Bottom of the lowest band, from local energies, in a base-centred orthorhombic lattice with space group Cmcm

A particle in the infinite continuum has H = −∇² + V, where

V = −2 C₁ − C₂
C₁ = cos x cos y
C₂ = sin 2y sin z

The coordinates are the phases bᵢ·r of the conventional cell's reciprocal basis, so ∇² = ∂x² + 1.5∂y² + 2∂z², with energies in units of ħ²b₁²/2m. Reciprocal vectors G = (h, j, l) have integer entries with h + j even, and |G|² = h² + 1.5j² + 2l². Bound the least energy E₀, which is measured from V's mean.

Bounds are rounded outwards (lower ones down, upper ones up). Percentages come from the printed numbers.

Term by term V ≥ −(2×1 + 1×1) = −3, and subdividing the cell proves V ≥ v = −2.6. To improve on E₀ ≥ −2.6, write H = (∇ + ∇S)†·(∇ + ∇S) + ε, with S real and periodic. Here ε = V + ∇²S − |∇S|² is the local energy of exp(−S). The first term is nonnegative and annihilates exp(−S), so min ε ≤ E₀ ≤ max ε (Barta).

Build S from C₁ and C₂. Each symmetrized wave C below has −∇²C = tC, so its coefficient in ∇Cᵢ·∇Cⱼ is that in CᵢCⱼ times (tᵢ + tⱼ − t)/2.

wave | t | size at most
C₁ | 2.5 | 1
C₂ | 8 | 1
C₃ = cos 2x | 4 | 1
C₄ = cos x sin y sin z | 4.5 | 1
C₅ = cos 2y | 6 | 1
C₆ = cos 2z | 8 | 1
C₇ = cos 2x cos 2y | 10 | 1
C₈ = cos x sin 3y sin z | 16.5 | 1
C₉ = cos 4y | 24 | 1
C₁₀ = cos 4y cos 2z | 32 | 1

C₁² = 1/4 + (1/4) C₃ + (1/4) C₅ + (1/4) C₇, so |∇C₁|² = 5/8 + (1/8) C₃ − (1/8) C₅ − (5/8) C₇
C₁C₂ = (1/2) C₄ + (1/2) C₈, so ∇C₁·∇C₂ = (3/2) C₄ − (3/2) C₈
C₂² = 1/4 − (1/4) C₆ − (1/4) C₉ + (1/4) C₁₀, so |∇C₂|² = 2 − C₆ + C₉ − 2 C₁₀

For S = s₁C₁ + s₂C₂, ε has mean −0.625 s₁² − 2 s₂², and its terms include C₁ times −2 − 2.5 s₁ and C₂ times −1 − 8 s₂.

The coefficients −0.8 and −0.125 would make ∇²S cancel V. Tuned for a term-by-term estimate, S = −0.59 C₁ − 0.12 C₂ gives
ε = −0.2463625 − 0.525 C₁ − 0.04 C₂ − 0.0435125 C₃ − 0.2124 C₄ + 0.0435125 C₅ + 0.0144 C₆ + 0.2175625 C₇ + 0.2124 C₈ − 0.0144 C₉ + 0.0288 C₁₀.
The waves add up to at most 1.3520 in size, so E₀ ≥ −1.599.

Tuned for the true minimum, S = −0.49 C₁ − 0.12 C₂ gives
ε = −0.1788625 − 0.775 C₁ − 0.04 C₂ − 0.0300125 C₃ − 0.1764 C₄ + 0.0300125 C₅ + 0.0144 C₆ + 0.1500625 C₇ + 0.1764 C₈ − 0.0144 C₉ + 0.0288 C₁₀.
At (0, 0, π/2), ε ≈ −0.861, and subdivision proves −0.918 ≤ ε ≤ 0.78 everywhere.

Since min ε is concave in S, it can be maximized numerically, and then proved by subdivision. The listed waves join S in order of their terms' sizes in the last ε above. The shortfall is measured from the upper end of −0.40968 ≤ E₀ ≤ −0.40967, which Ritz's method and a Schur complement give in 613 fully symmetric functions (the ground state is positive, so it has that symmetry).

waves in S | rounded coefficients of C₁, C₂ | E₀ ≥ | relative shortfall | time
C₁ and C₂ | −0.48, −0.12 | −0.910 | 122% | 63 ms
+ C₄, C₈ | −0.59, −0.12 | −0.690 | 68% | 0.2 s
+ C₃, C₅, C₇ | −0.71, −0.11 | −0.519 | 27% | 0.6 s
+ C₆, C₉, C₁₀ | −0.71, −0.11 | −0.490 | 20% | 1.6 s
+ 10 more from the previous row's ε | −0.76, −0.12 | −0.427 | 4.2% | 0.98 s
+ 20 more from the previous row's ε | −0.77, −0.12 | −0.4132 | 0.86% | 1.6 s

Add one wave to C₁ and C₂ and optimize again, for six of the eight others. C₃ with a rounded coefficient of −0.042 gives E₀ ≥ −0.792 (removing 24% of the shortfall), C₄ with −0.081 gives −0.699 (42%), C₅ with 0.034 gives −0.819 (18%), C₇ with 0.035 gives −0.787 (25%), C₈ with 0.018 gives −0.753 (31%) and C₁₀ with 0.0025 gives −0.891 (3.8%).

Second-order perturbation theory gives −2²×(1/4)/2.5 − 1²×(1/4)/8 ≈ −0.4313, which is provably too low, by about 5.3% of |E₀|.